Rydberg blockade on a 7×5 array, at detuning Δ = 2

35 atoms sit on a square grid of spacing 1:
  1  2  3  4  5
  6  7  8  9 10
 11 12 13 14 15
 16 17 18 19 20
 21 22 23 24 25
 26 27 28 29 30
 31 32 33 34 35
A radius of 2.1 blockades 152 pairs. No such pair may be doubly excited. In units of half the Rabi frequency, H = −Σ σˣᵢ − Δk on the allowed configurations, where k counts excited atoms and Δ = 2. Bound the lowest energy E₀.

Bounds, including those on Hψ/ψ, ⟨k⟩ and the cliques' levels, are rounded outwards (lower ones down, upper ones up). Widths come from the printed bounds.

Keeping the blockade only inside the cliques {1,11}, {2,6,7,8,12}, {3,4,5,9}, {10,14,15,20}, {13,17,18,19,23}, {16,21,22,26}, {24,28,29,30,34}, {25,35}, {27,31,32,33} enlarges the space, which can only lower the energy. Each clique is then a superatom whose drive grows as √size, with lowest level −(2 + √(4 + 4×5))/2 > −3.45, −(2 + √(4 + 4×4))/2 > −3.237 and −(2 + √(4 + 4×2))/2 > −2.733, so E₀ ≥ −3×3.45 − 4×3.237 − 2×2.733 = −28.764.

Off-diagonal elements are ≤ 0, so E₀ ≥ min Hψ/ψ for any ψ > 0 (Barta). The N(k) configurations with k excitations leave at most F(k) atoms free to be excited. Take ψ = 0.76ᵏ. Then Hψ/ψ (last column) is lowest for an excited set that leaves the most free:
k | N | such a set | its free atoms | F | −k/0.76 − 2k − 0.76F ≥
0 | 1 | {} | {1…35} | 35 | −26.6
1 | 35 | {1} | {4,5,8,9,10,12…35} | 29 | −25.36
2 | 443 | {1,5} | {8,12,13,14,16…35} | 24 | −24.88
3 | 2561 | {1,5,8} | {16,17,19…35} | 19 | −24.39
4 | 7052 | {1,5,8,16} | {19,20,23,24,25,27…35} | 14 | −23.91
5 | 8810 | {1,5,8,16,31} | {19,20,23,24,25,28,29,30,34,35} | 10 | −24.18
6 | 4329 | {1,4,12,15,24,35} | {21,26,27,31,32} | 5 | −23.7
7 | 609 | {1,5,8,16,20,23,31} | {34,35} | 2 | −24.74
8 | 11 | {1,4,12,15,21,24,32,35} | {} | 0 | −26.53
So this ψ gives E₀ ≥ −26.60. From above, ψ = 0.85ᵏ weights the rows by N×0.7225ᵏ ≈ 1, 25.3, 231, 966, 1922, 1734, 616, 62.6, 0.817. The unrounded weights give ⟨k⟩ ≥ 4.296, so E₀ ≤ −(2 + 2/0.85)⟨k⟩ ≤ −18.70.

Now let ψ be any function of k. Barta gives E₀ ≥ −24.15 if every ratio r(k) = ψ(k+1)/ψ(k) has F(k)r(k) ≤ 24.15 − 2k − k/r(k−1). Rounding each down:
  r(0) = 24.15/35 → 0.69
  r(1) = (24.15 − 2 − 1/0.69)/29 → 0.7138
  r(2) = (24.15 − 4 − 2/0.7138)/24 → 0.7228
  r(3) = (24.15 − 6 − 3/0.7228)/19 → 0.7368
  r(4) = (24.15 − 8 − 4/0.7368)/14 → 0.7657
  r(5) = (24.15 − 10 − 5/0.7657)/10 → 0.762
  r(6) = (24.15 − 12 − 6/0.762)/5 → 0.8551
  r(7) = (24.15 − 14 − 7/0.8551)/2 → 0.9819
and finally 24.15 − 16 − 8/0.9819 ≈ 0.0025 ≥ 0. This is a tridiagonal eigenproblem with squared off-diagonals (k+1)F(k) = 35, 58, 72, 76, 70, 60, 35, 16. Rayleigh's upper bound replaces F(k) by its mean (k+1)N(k+1)/N(k), giving 35, 2²×443/35 ≈ 50.6, 3²×2561/443 ≈ 52.0, 4²×7052/2561 ≈ 44.1, 5²×8810/7052 ≈ 31.2, 6²×4329/8810 ≈ 17.7, 7²×609/4329 ≈ 6.89, 8²×11/609 ≈ 1.16.

Or each excited atom brings its own factor:
atoms | neighbours | factor | true occupation ≈
1, 5, 31, 35 | 1: {2,3,6,7,11} | 1.09 | 0.73
2, 4, 32, 34 | 2: {1,3,4,6,7,8,12} | 0.9 | 0.05
6, 10, 26, 30 | 6: {1,2,7,8,11,12,16} | 0.63 | 0.005
3, 33 | 3: {1,2,4,5,7,8,9,13} | 0.63 | 0.002
11, 15, 21, 25 | 11: {1,6,7,12,13,16,17,21} | 0.81 | 0.01
16, 20 | 16: {6,11,12,17,18,21,22,26} | 0.86 | 0.68
7, 9, 27, 29 | 7: {1,2,3,6,8,9,11,12,13,17} | 0.41 | 0.01
8, 28 | 8: {2,3,4,6,7,9,10,12,13,14,18} | 0.73 | 0.50
12, 14, 22, 24 | 12: {2,6,7,8,11,13,14,16,17,18,22} | 0.7 | 0.01
17, 19 | 17: {7,11,12,13,16,18,19,21,22,23,27} | 0.56 | 0.06
13, 23 | 13: {3,7,8,9,11,12,14,15,17,18,19,23} | 0.56 | 0.19
18 | 18: {8,12,13,14,16,17,19,20,22,23,24,28} | 0.57 | 0.001
Of the 23,851 configurations, none is worse than the first of these three:
  none excited, all free: −4×1.09 − 4×0.9 − 6×0.63 − 4×0.41 − 2×0.73 − 4×0.81 − 4×0.7 − 4×0.56 − 2×0.86 − 0.57 ≥ −25.410
  {2,5,11,14,22,25,31,34} excited, none free: −16 − 2/0.9 − 2/1.09 − 2/0.81 − 2/0.7 ≥ −25.384
  {1,5,8,16,19,28,31,35} excited, none free: −16 − 4/1.09 − 2/0.73 − 1/0.86 − 1/0.56 ≥ −25.358
So E₀ ≥ −25.410, against −26.60 with one factor.

Barta's and Rayleigh's bounds, each optimized separately, with parameters counted after symmetry and widths relative to the 4.3935 that driving provably gains below −16:
  ψ(k), from the two tridiagonal eigenvalues (8 parameters): [−24.1496, −18.8798], 120%
  a factor per excited atom (12 parameters, 0.2 s): [−25.3687, −20.2846], 116%
  × a function of k (19 parameters, 0.5 s): [−22.9836, −20.3024], 61%
  × a factor per free atom (31 parameters, 0.8 s): [−21.2578, −20.3761], 20%
  × pair factors at distance 2 in the blockade graph (91 parameters, 9 s): [−20.7316, −20.3842], 7.9%
  eigenvector (all 23,851 configurations, 0.1 s): [−20.3936, −20.3935]

Eigenvectors also give E₀ ≥ −18.9277 at Δ = 1.75 and −21.9769 at 2.25. By concavity in Δ, the ground state's ⟨k⟩ lies between 4(20.3935 − 18.9277) = 5.8632 and 4(21.9769 − 20.3935) = 6.3336.